Local energies of the XX ladder

Each cell n ∈ ℤ has two spins ½, with Pauli matrices (Xₙ, Yₙ, Zₙ) and (X′ₙ, Y′ₙ, Z′ₙ), and

H = Σₙ [XₙXₙ₊₁ + YₙYₙ₊₁ + X′ₙX′ₙ₊₁ + Y′ₙY′ₙ₊₁ + XₙX′ₙ + YₙY′ₙ].

Bound the ground-state energy per cell, e, by Barta's inequality with Jastrow functions.

Bounds are rounded outwards (lower ones down, upper ones and ⟨H⟩ up). Gaps come from the printed bounds.

Turning sites 1, 2′, 3, 4′, … by π about z leaves no positive off-diagonal element. The ground state is then nonnegative, so for any ψ > 0, e is an average of the local energy Hψ/ψ per cell over configurations, and at least its minimum. A pattern lists the sites in the order 1, 1′, 2, … and repeats.

For ψ = 1 the local energy is 0 on ↑↑, −2 on ↑↓, −3 on ↑↑↑↓, −4 on ↑↑↓↓, −6 on ↑↓↓↑ and −14/3 on ↑↓↑↓↓↑, and a search of all patterns finds nothing lower than −6.

For ψ = Πₙ u^((1/2) ZₙZ′ₙ) v^((1/2) Z′ₙZₙ₊₁), lowering Zₙ and raising Zₙ₊₁ multiplies ψ by u^(−Z′ₙ + Z′ₙ₊₁) v^(−Z′ₙ₋₁ + Z′ₙ); lowering Z′ₙ and raising Z′ₙ₊₁, by u^(−Zₙ + Zₙ₊₁) v^(−Zₙ₊₁ + Zₙ₊₂); lowering Zₙ and raising Z′ₙ, by v^(−Z′ₙ₋₁ + Zₙ₊₁) (with the values before the move).

pattern | local energy | at u = 13/12, v = 13/11
↑↑ | 0 | 0.0000
↑↓ | −2v² | −2.7934
↑↑↑↓ | −3 | −3.0000
↑↑↓↓ | −4u⁻²v² | −4.7603
↑↓↓↑ | −2v⁻² − 4u²v⁻² | −4.7931
↑↑↓↑↑↓ | −4/3 − (4/3)(v² + u²) | −4.7604

Each piece of the local energy depends on at most five consecutive spins, so a configuration is a path through overlapping words, and the lowest is a cycle. The table shows a few, including the lowest from a search of them all, the pattern ↑↓↓↑, so e ≥ −4.7931.

For ψ = Πₙ u^((1/2) ZₙZ′ₙ) v^((1/2) (ZₙZₙ₊₁ + Z′ₙZ′ₙ₊₁)) w^((1/2) Z′ₙZₙ₊₁), lowering Zₙ and raising Zₙ₊₁ multiplies ψ by u^(−Z′ₙ + Z′ₙ₊₁) v^(−Zₙ₋₁ + Zₙ₊₂) w^(−Z′ₙ₋₁ + Z′ₙ); lowering Z′ₙ and raising Z′ₙ₊₁, by u^(−Zₙ + Zₙ₊₁) v^(−Z′ₙ₋₁ + Z′ₙ₊₂) w^(−Zₙ₊₁ + Zₙ₊₂); lowering Zₙ and raising Z′ₙ, by v^(−Zₙ₋₁ + Z′ₙ₋₁ − Zₙ₊₁ + Z′ₙ₊₁) w^(−Z′ₙ₋₁ + Zₙ₊₁).

pattern | local energy | at u = 13/15, v = 8/9, w = 24/25
↑↑ | 0 | 0.0000
↑↓ | −2v⁻⁴w² | −2.9525
↑↑↑↓ | −1 − 2v² | −2.5802
↑↑↓↓ | −4u⁻²v²w² | −3.8779
↑↓↓↑ | −2v⁴w⁻² − 4u²v²w⁻² | −3.9306
↑↑↑↓↓↓ | −(4/3)u⁻² − 2w⁻² | −3.9453
↑↓↑↓↓↑↓↑ | −2 − 2u²v⁻² | −3.9013

With words of seven spins, the search finds no cycle below the pattern ↑↑↑↓↓↓, so e ≥ −3.9453.

A matrix-product state of bond dimension 32 gives e ≤ −3.485. Each row below optimizes one factor for every product of z components of its type and of even degree. Distances count places in the order above. The factors printed above were simplified, so a row of the same type can do better. A gap is the distance to −3.485 as a fraction of |e| ≈ 3.485.

products | factors | e ≥ | gap | some lowest patterns | ⟨H⟩ in ψ | time
pairs, distance ≤ 1 | 2 | −4.775 | 37% | ↑↑↓↓, ↑↓↓↑, ↑↑↓↑↑↓ | −2.823 | 0.01 s
pairs, distance ≤ 2 | 4 | −3.909 | 12% | ↑↑↓↓, ↑↓↓↑, ↑↑↑↓↓↓ | −3.270 | 0.01 s
pairs, distance ≤ 3 | 6 | −3.817 | 9.5% | ↑↑↓↓, ↑↓↓↑, ↑↑↑↑↓↓↓↓ | −3.309 | 0.02 s
pairs, distance ≤ 4 | 8 | −3.728 | 7.0% | ↑↑↓↓, ↑↓↓↑, ↑↑↑↑↓↓↓↓ | −3.334 | 0.03 s
pairs, distance ≤ 5 | 10 | −3.723 | 6.8% | ↓↑, ↑↑↓↓, ↑↓↓↑ | −3.322 | 0.09 s
pairs, distance ≤ 6 | 12 | −3.669 | 5.3% | ↑↓, ↓↑, ↑↑↓↓ | not computed | 0.4 s
degree ≤ 4, distance ≤ 3 | 8 | −3.798 | 9.0% | ↑↑↓↓, ↑↓↓↑, ↑↑↓↑↓↓ | −3.244 | 0.05 s
degree ≤ 4, distance ≤ 4 | 16 | −3.680 | 5.6% | ↑↑↓↓, ↑↓↓↑, ↑↑↑↑↓↓↓↓ | −3.367 | 0.1 s

So local energies and that state give −3.669 ≤ e ≤ −3.485. The lower bound comes from the optimized factors of the row “pairs, distance ≤ 6”, by a separate certificate that is not printed. For comparison, locally translation-invariant density matrices on eight spins give e ≥ −3.631 (0.8 s), a gap of 0.146, which is 1.3 times narrower than the 0.184 of local energies. Altogether, with those density matrices, −3.631 ≤ e ≤ −3.485.